Ising model on the compressed body-centred tetragonal lattice, with J₁, J₂, J₃ and h

The infinite compressed body-centred tetragonal lattice consists of the integer points (x, y, z) with all three coordinates even or all odd, with metric R² = 2x² + 2y² + z². Each site has a spin σ = ±1, and H = Σ J σᵢσⱼ − Σ h σᵢ, counting each pair once, with couplings labelled by symmetry class.

class | R² | example | pairs per site
1 | 4 | (0,0,0) to (0,0,2) | 1
2 | 5 | (0,0,0) to (1,1,1) | 4
3 | 8 | (0,0,0) to (2,0,0) | 2

Bound the ground-state energy per site, E₀, for (J₁, J₂, J₃, h) = (5, 1, 1, 15), (−3, 2, 1, 18), (6, 3, −1, 1), (4, −1, −2, 2), (−5, −1, 2, 1) and (5, 1, 2, 1).

With spatial averages M = ⟨σ⟩ and C = ⟨σᵢσⱼ⟩, the energy per site is E = J₁C₁ + 4J₂C₂ + 2J₃C₃ − hM. An inequality that holds in every state of a small cluster can be averaged over all the cluster's symmetry images. That makes it a linear constraint on these moments in any configuration, periodic or not. Below, a, b, c, … are the values on a cluster's sites, in order, and brackets give the classes of their pairs. Each step adds a constraint that the last optimum violates, and minimizes E again. The steps were picked from a wider search, with the final certificate known.

For (5, 1, 1, 15), E = −15M + 5C₁ + 4C₂ + 2C₃. Term by term, E ≥ −26 at the moments (M, C₁, C₂, C₃) = (1, −1, −1, −1).
On the pair a (0,0,0), b (0,0,2) [in class 1], L₁ = ⟨(1−a)(1−b)⟩ = 1 − 2M + C₁ ≥ 0. It was −2 at the last optimum; now linear programming gives E ≥ −16 at (1, 1, −1, −1).
On (0,0,0), (1,1,1) [in class 2], L₂ = ⟨(1−a)(1−b)⟩ = 1 − 2M + C₂ ≥ 0. It was −2; now E ≥ −11 at (0, −1, −1, −1).
On the triangle a (0,0,0), b (1,1,1), c (0,0,2) [ac in class 1; ab, bc in 2], ⟨(a+b+c)²⟩ = 3 + 2C₁ + 4C₂ ≥ 1, as the sum is odd, so L₃ = 1 + C₁ + 2C₂ ≥ 0. It was −2; now E ≥ −10 at (1/3, −1/3, −1/3, −1).
On (0,0,0), (2,0,0) [in class 3], L₄ = ⟨(1−a)(1−b)⟩ = 1 − 2M + C₃ ≥ 0. It was −2/3; now E ≥ −26/3 at (1/3, −1/3, −1/3, −1/3).
On the tetrahedron a (0,0,0), b (2,0,0), c (1,−1,1), d (1,1,1) [ac, ad, bc, bd in 2; ab, cd in 3], ⟨(a+b+c+d−1)²⟩ = 5 − 8M + 8C₂ + 4C₃ ≥ 1, so L₅ = 1 − 2M + 2C₂ + C₃ ≥ 0. It was −2/3; now E ≥ −15/2 at (1/2, 0, 0, 0).
The certificate is E + 15/2 = 5L₁ + (1/2)L₂ + (1/4)L₄ + (7/4)L₅, in which no term is negative. From above, a search of periodic cells suggests σ = −1 only where x + y + z ≡ 0 mod 4 (4-site cell). Per cell 2 of 4, 8 of 16 and 4 of 8 pairs are antiparallel, which matches the optimum, so E₀ = −15/2.
Relative to the ordering energy (a uniformly random configuration’s energy minus this one’s), 15/2, the gap went 247%, 113%, 47%, 33%, 16%, 0, and dropping one constraint reopens it to 87% (L₁), 6.7% (L₂), 6.7% (L₄) or 16% (L₅). For general couplings the multipliers are J₁ on L₁, (h − 2J₁ − 4J₃)/2 on L₂, (4J₃ + h − 2J₁ − 8J₂)/4 on L₄ and (2J₁ + 8J₂ + 4J₃ − h)/4 on L₅. Varying h alone, the proof holds for 14 ≤ h ≤ 22. Below 14 the structure is beaten by σ = −1 only where x + y + z ≡ 0, 1 mod 4 (4-site cell), with moments (0, −1, 0, −1). Above 22 it is beaten by σ = +1 everywhere, with moments (1, 1, 1, 1).

For (−3, 2, 1, 18), E = −18M − 3C₁ + 8C₂ + 2C₃. With L₁ to L₅, E ≥ −12 at (1/2, 1, 0, 0).
The certificate is E + 12 = 7L₂ + (3/2)L₄ + (1/2)L₅ + 3(1 − C₁). Take σ = −1 only at (0,0,0), with periods (0,0,2), (2,2,0), (2,−2,0) (4-site cell). Per cell 0 of 4, 8 of 16 and 4 of 8 pairs are antiparallel, which matches the optimum, so E₀ = −12.
Relative to the ordering energy, 12, dropping one constraint reopens the gap to 58% (L₂), 25% (L₄) or 8.3% (L₅). As C₃ = −L₂ + (1/2)L₄ + (1/2)L₅, any configuration within ε of E₀ has −(1/7)ε ≤ C₃ ≤ ε.

For (6, 3, −1, 1), E = −M + 6C₁ + 12C₂ − 2C₃. With L₁ to L₅, E ≥ −25/3 at (1/3, −1/3, −1/3, 1).
The certificate is E + 25/3 = (1/6)L₁ + (1/3)L₂ + (35/6)L₃ + 2(1 − C₃). Take σ = −1 only where z ≡ 0 mod 3 (3-site cell). Per cell 2 of 3, 8 of 12 and 0 of 6 pairs are antiparallel, which matches the optimum, so E₀ = −25/3.
Relative to the ordering energy, 25/3, dropping one constraint reopens the gap to 2.0% (L₁), 2.0% (L₂) or 140% (L₃). The simpler choice of σ = −1 only where x ≡ 0 mod 2 (2-site cell) has moments (0, 1, −1, 1), so the certificate's nonzero term is L₁ = 2, and it lies (1/6)·2 = 1/3 above the lower bound.

For (4, −1, −2, 2), E = −2M + 4C₁ − 4C₂ − 4C₃. With L₁ to L₅, E ≥ −12 at (0, −1, 1, 1).
On the sites of L₃, (a−b+c)² ≥ 1 gives L₆ = 1 + C₁ − 2C₂ ≥ 0. It was −2; now E ≥ −8 at (0, −1, 0, 1).
The certificate is E + 8 = L₁ + 2L₆ + (1 + C₁) + 4(1 − C₃). Take σ = −1 only where z ≡ 0, 1 mod 4 (4-site cell). Per cell 4 of 4, 8 of 16 and 0 of 8 pairs are antiparallel, which matches the optimum, so E₀ = −8.
Relative to the ordering energy, 8, the gap went 50%, 0, and dropping one constraint reopens it to 13% (L₁) or 50% (L₆). The simpler choice of σ = +1 everywhere has moments (1, 1, 1, 1), so the certificate's nonzero term is 1 + C₁ = 2, and it lies 2 above the lower bound.

For (−5, −1, 2, 1), E = −M − 5C₁ − 4C₂ + 4C₃. With L₁ to L₆, E ≥ −13 at (0, 1, 1, −1).
On (0,0,0), (2,0,0), (1,1,1) [ac, bc in 2; ab in 3], (a+b−c)² ≥ 1 gives L₇ = 1 − 2C₂ + C₃ ≥ 0. It was −2; now E ≥ −9 at (0, 1, 0, −1).
The certificate is E + 9 = (1/2)L₄ + 2L₇ + 5(1 − C₁) + (3/2)(1 + C₃). Take σ = −1 only where x − y ≡ 0 mod 4 (2-site cell). Per cell 0 of 2, 4 of 8 and 4 of 4 pairs are antiparallel, which matches the optimum, so E₀ = −9.
Relative to the ordering energy, 9, the gap went 44%, 0, and dropping one constraint reopens it to 44% (L₇). Dropping just L₄ costs nothing. For general couplings the multipliers are h/2 on L₄, −2J₂ on L₇, −J₁ on (1 − C₁) and (4J₂ + 4J₃ − h)/2 on (1 + C₃). Varying J₃ alone, the proof holds for J₃ ≥ 5/4. Below 5/4 the structure is beaten by σ = +1 everywhere, with moments (1, 1, 1, 1).

For (5, 1, 2, 1), E = −M + 5C₁ + 4C₂ + 4C₃. With L₁ to L₇, E ≥ −9 at (0, −1, 0, −1).
The certificate is E + 9 = (3/2)L₃ + (1/2)L₅ + (7/2)(1 + C₁) + (7/2)(1 + C₃). Take σ = −1 only where x + y + z ≡ 0, 1 mod 4 (4-site cell). Per cell 4 of 4, 8 of 16 and 8 of 8 pairs are antiparallel, which matches the optimum, so E₀ = −9.
Relative to the ordering energy, 9, dropping one constraint reopens the gap to 33% (L₃). Dropping just L₅ costs nothing. As M = (1/2)L₃ − (1/2)L₅ − (1/2)(1 + C₁) + (1/2)(1 + C₃), any configuration within ε of E₀ has −ε ≤ M ≤ (1/3)ε.

The searches whose results were kept took 1 s.